Lehmann's bounds on two ¹B₁g levels of two electrons on charges 1, 3/2, 3/2, 3/2 and 3/2 (centred square, R = 1.5 bohr)

Two electrons move in the continuum around fixed point charges: X(2), X(3), X(4) and X(5) go round a square, at a distance R from X(1) at its centre, where R = 1.5. In atomic units Ĥ = h₁ + h₂ + 1/r₁₂, with h = −∇²/2 − 1/r_X(1) − (3/2)/r_X(2) − (3/2)/r_X(3) − (3/2)/r_X(4) − (3/2)/r_X(5). Energies omit the Coulomb energy among the centres, 4·(3/2)/1.5 + 4·(9/4)/2.121 + 2·(9/4)/3 ≈ 9.743. The point group is D4h, with X(1) at (0, 0, 0) and X(2) at (1.50, 0, 0) and the others placed by symmetry. In the sector ¹B₁g (transforming like x² − y²), the levels are E₀ ≤ E₁ ≤ …, with each multiplet counted once. Enclose the lowest few together.

Energy bounds are rounded outwards (lower ones and ρ down, upper ones up), and certified gaps are rounded up. The height above E₀ and its percentage come from the printed bounds.

The states of h below −1.2 are counted by the eigenvalues above 1 of its Birman–Schwinger kernel. Expanding that in 1425 Sturmians, with a bound on the rest, shows that eigenvalue number 27 is at most 0.971, so there are only 26: 5×a₁g + 4×eu + 2×b₁g + 3×a₂u + 2×b₂g + 2×eg + b₂u + b₁u. Gaussian orbitals |i⟩ approximate those, and 2×eu + b₂g + eg + a₁g more allow for correlation. Bounds on their residuals prove h ≥ Σ eᵢ|i⟩⟨i| − 1.2(1 − P), where P projects on all 34. These are the main ones used below, with their radius about the centre of charge, their mean inverse distance from each kind of centre (which shows where they sit) and their e:

orbital | √⟨r²⟩ | ⟨1/r_X(1)⟩ | ⟨1/r_X(2)⟩ | e
1a₁g | 1.21 | 1.22 | 0.71 | −4.454
1eu | 1.61 | 0.72 | 0.76 | −3.657
1b₁g | 1.79 | 0.63 | 0.80 | −3.150
2a₁g | 1.81 | 1.07 | 0.65 | −2.777
3a₁g | 2.4 | 0.50 | 0.44 | −2.026
2eu | 2.9 | 0.46 | 0.42 | −1.844
3eu | 2.4 | 0.51 | 0.54 | −1.782
2b₁g | 3.5 | 0.35 | 0.38 | −1.513

Without repulsion a configuration has its bare energy, the sum of its e. A state with an electron outside P is only known to lie above −4.454 − 1.2 = −5.654, a ceiling on every bound from these orbitals. Bazley's projection restores part of the repulsion: by Cauchy–Schwarz, 1/r₁₂ is at least the operator that is (Q r₁₂ Q)⁻¹ on a set Q of configurations and 0 elsewhere, so that replacement lowers every level.

Alone in Q, a configuration is lifted by 1/⟨r₁₂⟩, which is less than its true ⟨1/r₁₂⟩, while the others stay at their bare energies. The lowest few are:

sector | configuration | bare | ⟨r₁₂⟩ | bare + 1/⟨r₁₂⟩ | ⟨1/r₁₂⟩
¹B₁g | 1a₁g 1b₁g | −4.454 − 3.150 = −7.604 | 1.963 | −7.09 | 0.696
¹B₁g | (1eu)² | −3.657 − 3.657 = −7.314 | 2.039 | −6.82 | 0.726
¹B₁g | 1a₁g 2b₁g | −4.454 − 1.513 = −5.967 | 3.462 | −5.68 | 0.358
¹B₁g | 1b₁g 2a₁g | −3.150 − 2.777 = −5.927 | 2.254 | −5.48 | 0.645
¹B₁g | 1eu 2eu | −3.657 − 1.844 = −5.501 | 3.053 | −5.17 | 0.464
¹B₁g | 1eu 3eu | −3.657 − 1.782 = −5.439 | 2.610 | −5.06 | 0.531
¹B₁g | 1b₁g 3a₁g | −3.150 − 2.026 = −5.176 | 2.836 | −4.82 | 0.428

That projection supplies a ρ ≤ Eₙ. Take the lowest n Ritz functions ψ of K correlated Gaussians, with upper bounds λ and residuals r = (Ĥ − λ)ψ. If their matrix of (Ĥ − x)(Ĥ − ρ) has k negative eigenvalues, then at least k levels lie between x and ρ, so Eₙ₋ₖ > x. That is Lehmann's bound. Even with half its kinetic energy, h is certified to stay above −5.7. So with T the electrons' kinetic energy and any s > 0, Ĥ + c ≥ (T + s)/2 for c = 11.4 + s/2. Dividing the product by Ĥ + c gives a weighted bound, in which (ρ + c)μ takes the place of ‖r‖² when x is near λ, for a certified μ ≥ 2⟨r|(T + s)⁻¹|r⟩. For comparison, "one by one" estimates the gap from applying that to single functions from the top down, each taking as its ρ the better of the result for the level above and Bazley's bound on it.

¹B₁g has 6·2 (a₁g⊗b₁g) + 6·7/2 (eu⊗eu) + 3·1 (a₂u⊗b₂u) + 3·4/2 (eg⊗eg) = 42 configurations. With Q made from the lowest orbitals:

orbitals | size of Q | E₀ ≥ | E₁ ≥ | E₂ ≥
3 | 1 | −7.604 | −6.824 | −5.967
4 | 2 | −7.129 | −6.658 | −5.967
5 | 3 | −7.125 | −6.638 | −5.967
12 | 7 | −7.124 | −6.622 | −5.967
17 | 15 | −7.115 | −6.607 | −5.666
26 | 26 | −7.115 | −6.604 | −5.666
30 | 37 | −7.112 | −6.590 | −5.661
34 | 42 | −7.112 | −6.586 | −5.661

Take n = 2, ρ = −5.661, s = 2 and c = 12.4. In brackets is each Ritz value's gap to its weighted lower bound, with both rounded outwards:

K | λ₀ | λ₁ | seconds
4 | −7.015 (0.720) | −6.424 (1.035) | 0.4
8 | −7.075 (0.217) | −6.484 (0.500) | 0.8
16 | −7.092 (0.068) | −6.510 (0.127) | 2.0
32 | −7.097 (0.013) | −6.516 (0.034) | 5.7
64 | −7.0986 (0.0021) | −6.5184 (0.0041) | 23
128 | −7.09883 (0.00023) | −6.51860 (0.00047) | 97

At K = 128, the certified gaps compare with the estimates from the matrix's diagonal alone:

level | ‖r‖²/(ρ − λ) | unweighted gap | μ(ρ + c)/(ρ − λ) | weighted gap | one by one
E₀ | 0.163/1.43783 ≈ 0.11 | 0.12 | 4.69×10⁻⁵·6.739/1.43783 ≈ 0.00022 | 0.00023 | 0.00048
E₁ | 0.142/0.85760 ≈ 0.17 | 0.17 | 5.96×10⁻⁵·6.739/0.85760 ≈ 0.00047 | 0.00047 | 0.00047

level | leading configurations (uncertified) | best enclosure | height above E₀
E₀ | 1a₁g 1b₁g 73%, (1eu)² 26% | [−7.09906, −7.09883] | —
E₁ | (1eu)² 69%, 1a₁g 1b₁g 24% | [−6.51907, −6.51860] | [0.57976, 0.58046] (±0.060%)